Free energy of the two-species Widom–Rowlinson gas on the square lattice

The infinite square lattice has a site at each integer (x,y). Bonds join sites that differ by (1,0) or (0,1). Each site is empty (0, with n = 0) or holds a particle a or b (n = 1). cᵢⱼ is 1 for two particles of different species and otherwise 0. The Boltzmann weight has a factor (1 − cᵢⱼ) for each bond and 10^nᵢ for each site. Bound κ = lim Z^(1/N), where Z sums these weights on a rectangle of N sites with free boundaries. The free energy per site is −kT ln κ.

Bounds are rounded outwards (lower ones down, upper ones up), and the gaps between them come from the printed numbers.

Let λₙ and μₙ be the growth factors of Z per row on an open strip and on a cylinder, with rows of n sites. Building Z column by column instead uses a matrix S that is symmetric, because the weights are mirror symmetric. Rayleigh's principle for S, with half of a strip as trial vector, gives κ^(n−m) ≥ λₙ/λₘ for odd m < n, and tr Sⁿ gives κⁿ ≤ μₙ for even n (Calkin–Wilf).

Each growth factor is the top eigenvalue of a transfer matrix T. Rows equivalent under spatial symmetry or exchanging a with b form one class. Entry (i, j) sums the weights of all rows of class j that can follow one of class i. Rows that are forbidden, or that nothing can follow, are left out.

Strip of 1, on 0, a: T = [1 20; 1 10], so λ₁ = (11 + √161)/2 ≈ 11.844.
Strip of 2, on 00, 0a, aa: T = [1 40 200; 1 30 100; 1 20 100] has the characteristic factor x³ − 131x² + 890x + 1000, so λ₂ ≈ 123.74. Closing it changes nothing, so μ₂ = λ₂.
Strip of 3, on 000, 00a, 0a0, 0aa, a0a, a0b, aaa: T = [1 40 20 400 200 200 2000; 1 30 20 300 100 100 1000; 1 40 10 200 200 200 1000; 1 30 10 200 100 100 1000; 1 20 20 200 100 0 1000; 1 20 20 200 0 100 0; 1 20 10 200 100 0 1000] maps (20, 11, 11, 10, 10, 2, 10) to (27080, 14770, 14970, 13660, 13460, 2660, 13350), so 2660/2 ≤ λ₃ ≤ 13660/10. Numerically, λ₃ ≈ 1340.9.
Cylinder of 3, on 000, 00a, 0aa, aaa: T = [1 60 600 2000; 1 50 400 1000; 1 40 300 1000; 1 30 300 1000] maps (22, 12, 11, 11) to (29342, 16022, 14802, 14682), so 29342/22 ≤ μ₃ ≤ 14802/11. Numerically, μ₃ ≈ 1337.2.
Cylinder of 4, on 0000, 000a, 00aa, 0a0a, 0a0b, 0aaa, aaaa: T = [1 80 800 400 400 8000 20000; 1 70 600 300 300 5000 10000; 1 60 500 200 200 4000 10000; 1 60 400 300 200 4000 10000; 1 60 400 200 300 2000 0; 1 50 400 200 100 4000 10000; 1 40 400 200 0 4000 10000] maps (22, 12, 11, 11, 2, 11, 11) to (322982, 176362, 162842, 162842, 29942, 161422, 161102), so 161102/11 ≤ μ₄ ≤ 29942/2. Numerically, μ₄ ≈ 14660.

Each eigenvalue lies between a Rayleigh quotient and the largest ratio (Tv)ᵢ/vᵢ of a positive vector (Collatz–Wielandt), and what follows uses those enclosures unrounded, or the exact values. The table takes the best m, and gives the least gap so far in ln κ over the estimated entropy, Δ ≈ 0.305 per site.
n | m | κ ≥ | κ ≤ | gap/Δ | time
2 | 1 | 10.4474 | 11.1240 | 21% | <0.01 s
3 | 1 | 10.6401 | – | 15% | <0.01 s
4 | 3 | 10.9544 | 11.0037 | 1.5% | <0.01 s
5 | 3 | 10.9712 | – | 0.97% | <0.01 s
6 | 5 | 10.9973 | 11.0009 | 0.11% | 0.01 s
7 | 5 | 10.9985 | – | 0.072% | <0.01 s
8 | 7 | 11.00046 | 11.00072 | 0.0077% | 0.08 s
9 | 7 | 11.00055 | – | 0.0051% | 0.07 s
10 | 9 | 11.000689 | 11.000708 | 0.00057% | 1 s
11 | 9 | 11.000695 | – | 0.00039% | 0.9 s
12 | 11 | 11.00070589 | 11.00070721 | 3.9×10⁻⁵% | 11 s

The trial vector may also weight the states 0, a, b along each side of the strip: (1, 1, 0) lifts √(λ₃/λ₁) from 10.64012 to 11.00034, and (1, 1, 0) lifts √(λ₅/λ₃) from 10.97125686 to 11.00070656.

Altogether 11.00070656 ≤ κ ≤ 11.00070721, so 2.397959503 ≤ ln κ ≤ 2.397959563. With all weights raised to the powers 1 ∓ 0.001, μ₁₂ gives κ ≤ 10.97771226 and κ ≤ 11.02375520. As ln κ is convex in that power, chords to κ ≥ 11.00070656 bound its slope, the mean log weight per site: 2.09244 ≤ ⟨ln w⟩ ≤ 2.09301. So the entropy has 0.30494 ≤ ln κ − ⟨ln w⟩ ≤ 0.30552.